Two strictly correlated electrons in a super-Gaussian cloud with a Gaussian core

In continuous three-dimensional space, two electrons have a density ρ that is the sum of a part ∝ exp(−r²), holding 0.5, and a part ∝ exp(−r³/8), holding 1.5. Pairs at distance d repel with w = 1/d. V is the least mean repulsion of any plan, a joint distribution of the two positions with density ρ.

Bounds on the repulsion are rounded outwards (lower ones down, upper ones up). Gaps come from the printed numbers.

The distance is at most r₁ + r₂, with equality on opposite sides of the centre. Its mean is therefore at most ∫rρ ≈ 0.5·1.128 + 1.5·1.786 = 3.243, and as w is falling and convex, V ≥ w(∫rρ) ≥ 0.308. Placing the second electron at −r₁ gives V ≤ ∫ρ/(4r) ≤ 0.395. Convexity also makes it best to match small radii with large ones, since swapping partners brings two distances closer together whenever one pair has both larger radii. With N(r) the mean number within r, the optimal plan has N(r₁) = t and N(r₂) = 2 − t, for t uniform in (0, 1). The two radii meet at r = 1.58.

To bound its energy, cut t into K equal slices. Since w is convex, a pair's mean repulsion in a slice is at least w at its mean distance (Jensen), and at most the chord of w there, drawn across all distances that the positions' ranges allow (w at the least, if they are unbounded). For K = 5, with the chords from unrounded radii:
t | inner radius | outer radius | mean distance | repulsion ≥ | ≤
0 to 0.2 | 0 to 0.763 | 2.53 to ∞ | 0.557 + 2.86 | 0.292 | 0.396
0.2 to 0.4 | 0.763 to 1.01 | 2.21 to 2.53 | 0.893 + 2.36 | 0.307 | 0.310
0.4 to 0.6 | 1.01 to 1.21 | 1.97 to 2.21 | 1.11 + 2.09 | 0.312 | 0.314
0.6 to 0.8 | 1.21 to 1.40 | 1.77 to 1.97 | 1.31 + 1.87 | 0.314 | 0.316
0.8 to 1 | 1.40 to 1.58 | 1.58 to 1.77 | 1.49 + 1.68 | 0.315 | 0.317

Averaging over the slices, with the last upper bound standing for V in gap/V:
K | V ≥ | V ≤ | gap/V | time
1 | 0.308 | 0.633 | 105% | <0.01 s
2 | 0.308 | 0.402 | 30% | 0.02 s
5 | 0.3080 | 0.3306 | 7.3% | 0.01 s
20 | 0.30865 | 0.31155 | 0.94% | 0.04 s
100 | 0.30867 | 0.30900 | 0.11% | 0.2 s
500 | 0.308676 | 0.308716 | 0.013% | 0.7 s

The dual certificate is the Kantorovich potential u, with u′(r) = w′(r + f), where f is the partner's radius, and u(∞) = 0. Then u(r₁) + u(r₂) − w(d) is greatest on the plan, where it equals 0.592, so V = ∫ρu − 0.592. Uncertified values:
r | N(r) | f | w(r + f) | u(r) | u(f)
0.26 | 0.010 | 3.43 | 0.271 | 0.577 | 0.287
0.46 | 0.050 | 3.01 | 0.288 | 0.561 | 0.320
0.68 | 0.148 | 2.65 | 0.300 | 0.542 | 0.351
0.9 | 0.303 | 2.35 | 0.308 | 0.521 | 0.379
1.1 | 0.485 | 2.10 | 0.312 | 0.502 | 0.403
1.2 | 0.586 | 1.988 | 0.314 | 0.492 | 0.414
1.4 | 0.800 | 1.769 | 0.316 | 0.472 | 0.436
1.5 | 0.910 | 1.665 | 0.316 | 0.462 | 0.446
1.6 | 1.019 | 1.56 | 0.316 | 0.452 | 0.456
1.9 | 1.331 | 1.279 | 0.315 | 0.423 | 0.484
2.2 | 1.593 | 1.02 | 0.311 | 0.393 | 0.510
2.6 | 1.831 | 0.714 | 0.302 | 0.356 | 0.539